A one-dimensional mixture of one Bose gas and one Fermi gas with contact repulsion

Spinless particles fill an infinite line, with ħ = 1, total density 1 and pair potentials λc δ(x − x′). We bound the ground-state energy per particle, E, at λ = 0.02, 0.1, 0.5 and 10.

Species | Density | Mass | c with A | c with B
A (boson) | 0.5 | 1 | 4 | 4
B (fermion) | 0.5 | 0.5 | 4 | –

Bounds on E and e(γ) are rounded outwards (lower ones down, upper ones up). Gaps come from the printed numbers.

A Lieb–Liniger gas of density n, inverse mass μ and coupling g has the energy density μn³e(γ)/2, with γ = g/(μn). Here e rises from γ at weak coupling to π²/3, and is enclosed from its integral equation, at the unrounded γ. The lowest state of any symmetry is bosonic, so this is a lower bound for any set of species that share μ and g. Split H into such pieces, where the μ's of those that hold a species add to at most its 1/mass, and the g's of those that hold a pair to at most its λc. The pieces' energies add to a lower bound. Like fermions never meet, so their coupling counts as ∞.

λ | Piece | n | μ | g | γ | e(γ) ≥ | Energy
0.02 | AB | 1 | 0.034 | 0.08 | 2.35 | 1.1666 | 0.01983
0.02 | B | 0.5 | 1.966 | ∞ | ∞ | 3.2898 | 0.40423
So E ≥ 0.4240.
0.1 | AB | 1 | 0.17 | 0.4 | 2.35 | 1.166 | 0.0991
0.1 | B | 0.5 | 1.83 | ∞ | ∞ | 3.289 | 0.3762
So E ≥ 0.475.
0.5 | AB | 1 | 0.86 | 2 | 2.33 | 1.158 | 0.4979
0.5 | B | 0.5 | 1.14 | ∞ | ∞ | 3.289 | 0.2343
So E ≥ 0.732.
10 | AB | 1 | 1 | 40 | 40.0 | 2.984 | 1.492
10 | B | 0.5 | 1 | ∞ | ∞ | 3.289 | 0.206
So E ≥ 1.69.

From above, a group of species shares one Lieb–Liniger wavefunction, with μ averaged over its particles and g over its pairs. Groups that overlap are independent, and add the mean field λc n n′ for each two of their species. Separate domains divide the line; n is then the density inside one, and its energy is weighted by its share.

λ | Group | Domain (share) | n | μ | g | γ | e(γ) ≤ | Energy
0.02 | A | 1 (1) | 0.5 | 1 | 0.08 | 0.160 | 0.1345 | 0.00841
0.02 | B | 1 (1) | 0.5 | 2 | ∞ | ∞ | 3.290 | 0.41125
Mean field adds 0.02000, so E ≤ 0.4397.
0.1 | A | 1 (1) | 0.5 | 1 | 0.4 | 0.800 | 0.5372 | 0.0336
0.1 | B | 1 (1) | 0.5 | 2 | ∞ | ∞ | 3.290 | 0.4113
Mean field adds 0.1000, so E ≤ 0.545.
0.5 | A | 1 (1) | 0.5 | 1 | 2 | 4.00 | 1.585 | 0.0991
0.5 | B | 1 (1) | 0.5 | 2 | ∞ | ∞ | 3.290 | 0.4113
Mean field adds 0.5000, so E ≤ 1.011.
10 | A | 1 (0.43) | 50/43 | 1 | 40 | 34.4 | 2.940 | 0.994
10 | B | 2 (0.57) | 50/57 | 2 | ∞ | ∞ | 3.290 | 1.266
So E ≤ 2.26.

Method | λ = 0.02 | λ = 0.1 | λ = 0.5 | λ = 10
E ≥, pieces of one species (0.01 s per λ) | 0.4196 | 0.444 | 0.510 | 0.60
E ≥, pieces of up to two species (0.02 s) | 0.4240 | 0.475 | 0.732 | 1.69
E ≤, all independent | 0.4397 | 0.545 | 1.011 | 10.61
E ≤, one group | 2.4675 | 2.468 | 2.468 | 2.47
E ≤, all apart | 0.6022 | 0.848 | 1.348 | 2.26
E ≤, best grouping | 0.4397 | 0.545 | 1.011 | 2.26
best gap/upper bound | 3.6% | 13% | 28% | 25%